Two qubits with YY coupling, and one mode with transverse coupling

With Pauli matrices X, Y, Z and an untruncated oscillator a, in units of a's quantum,
H = 0.5(Z₁ + Z₂) − 0.5Y₁Y₂ + a†a + 0.5(X₁ + X₂)(a + a†).
Bound the ground energy E from below, by sums of squares and by constraints on the ground state's moments.

Bounds are rounded outwards (lower ones down, upper ones up). Gaps and percentages come from the printed numbers, unless stated otherwise.

H is real and commutes with Z₁Z₂(−1)^(a†a) and the relabelling (2 → 1, 1 → 2). A Ritz state with up to 10 quanta gives E ≤ −1.43099681, which is S ≈ 0.313 below the uncoupled level at −1.118. Dropping the square A†A with A = 0.5(X₁ + X₂) + a leaves −0.5 + 0.5(Z₁ + Z₂) − 0.5(X₁X₂ + Y₁Y₂), so E ≥ −1.5000, a gap of 0.22 S.

Any other squares A†A may be dropped too, if what remains acts on the qubits alone. Letting A combine a, a† and qubit operators of the same symmetry gives −1.4376, closing 90% of that gap. Further terms in A, the best pair first, with the runners-up in brackets:
Y₁Y₂a and Y₁Y₂a†: −1.4369, 91% closed (in their place, the pair with X₁X₂a would reach about −1.4372 and that with Z₁Z₂a −1.4375).
X₁X₂a and X₁X₂a†: −1.4321, 98% closed (in their place, the pair with Z₁Z₂a would reach about −1.4321 and that with (Z₁a + Z₂a) −1.4369).

Allowing every A that is linear in the oscillator is the same as minimizing ⟨H⟩ over moments of degree 2 with all ⟨A†A⟩ ≥ 0, and gives −1.43189. An eigenstate also has ⟨[H, O]⟩ = 0, which that optimum violates. Of the most violated cases, these four gain most, with shares from unrounded bounds:
[H, X₁a] = −0.5 − 0.5X₁X₂ − X₁a + iY₁a + iZ₁Y₂a has the mean 0.0050. Imposed alone, it closes 2.5% of what is left.
[H, X₁X₂a²] = −X₁a − X₂a − 2X₁X₂a² + i(X₁Y₂a² + Y₁X₂a²) has the mean −0.0046. Imposed alone, it closes under 1% of what is left.
[H, iY₁Z₂a] = 0.5(Y₁Y₂ − Z₁Z₂) + X₂a + X₁Z₂a − iY₁Z₂a + Y₁Y₂a² + Y₁Y₂a†a − Z₁Z₂a² − Z₁Z₂a†a has the mean 0.0050. Imposed alone, it closes under 1% of what is left.
[H, X₁Z₂a] = −0.5Z₂ − 0.5iX₁Y₂ − X₁Z₂a + iY₁Z₂a − i(X₁Y₂a² + X₁Y₂a†a) has the mean 5.2e-4. Imposed alone, it closes under 1% of what is left.
A ground state has ⟨O†[H, O]⟩ ≥ 0 as well, since O cannot lower its energy. One case limits the fourth moment:
O = a²: ⟨X₁a†²a + X₂a†²a + 2a†²a²⟩ ≤ 0.

In the table O runs over the products whose commutator fits the degree, and ⟨Oᵢ†[H, Oⱼ]⟩ is a positive matrix.
constraints | moments | lower bound | gap/S | time
degree 2: squares | 19 | −1.43189 | 0.0029 | 9 ms
and [H, O] | 19 | −1.43155 | 0.0018 | 10 ms
and O†[H, O] | 19 | −1.43155 | 0.0018 | 30 ms
degree 4: squares alone | 44 | −1.43189 | 0.0029 | 20 ms
and O†[H, O] for O = a² | 44 | −1.431069 | 2.3e-4 | 20 ms
and [H, O] | 44 | −1.431034 | 1.2e-4 | 20 ms
and O†[H, O] | 44 | −1.43099689* | 2.6e-7 | 70 ms
*Proved, but the solver was too inaccurate to tell whether these constraints give more.
Squares of degree 4 alone gain nothing, as their quartic terms cannot cancel. The solver's residuals are bounded with the ground state's ‖aᵏψ‖ ≤ 1, which follows from taking those powers for O. Maximizing ⟨H⟩ under the last row's constraints gives E ≤ −1.4309967 with no trial state.

With ⟨H⟩ held below the Ritz bound, the sixth row encloses these moments of the equal mixture of ground states:
moment | first row's optimum (uncertified) | proved
⟨Z₁⟩ | −0.715 | [−0.7165, −0.7162]
⟨Y₁Y₂⟩ | 0.236 | [0.2357, 0.2359]
⟨X₁a⟩ | −0.533 | [−0.5290, −0.5286]
⟨a²⟩ | 0.533 | [0.5286, 0.5290]
⟨a†a⟩ | 0.466 | [0.4606, 0.4611]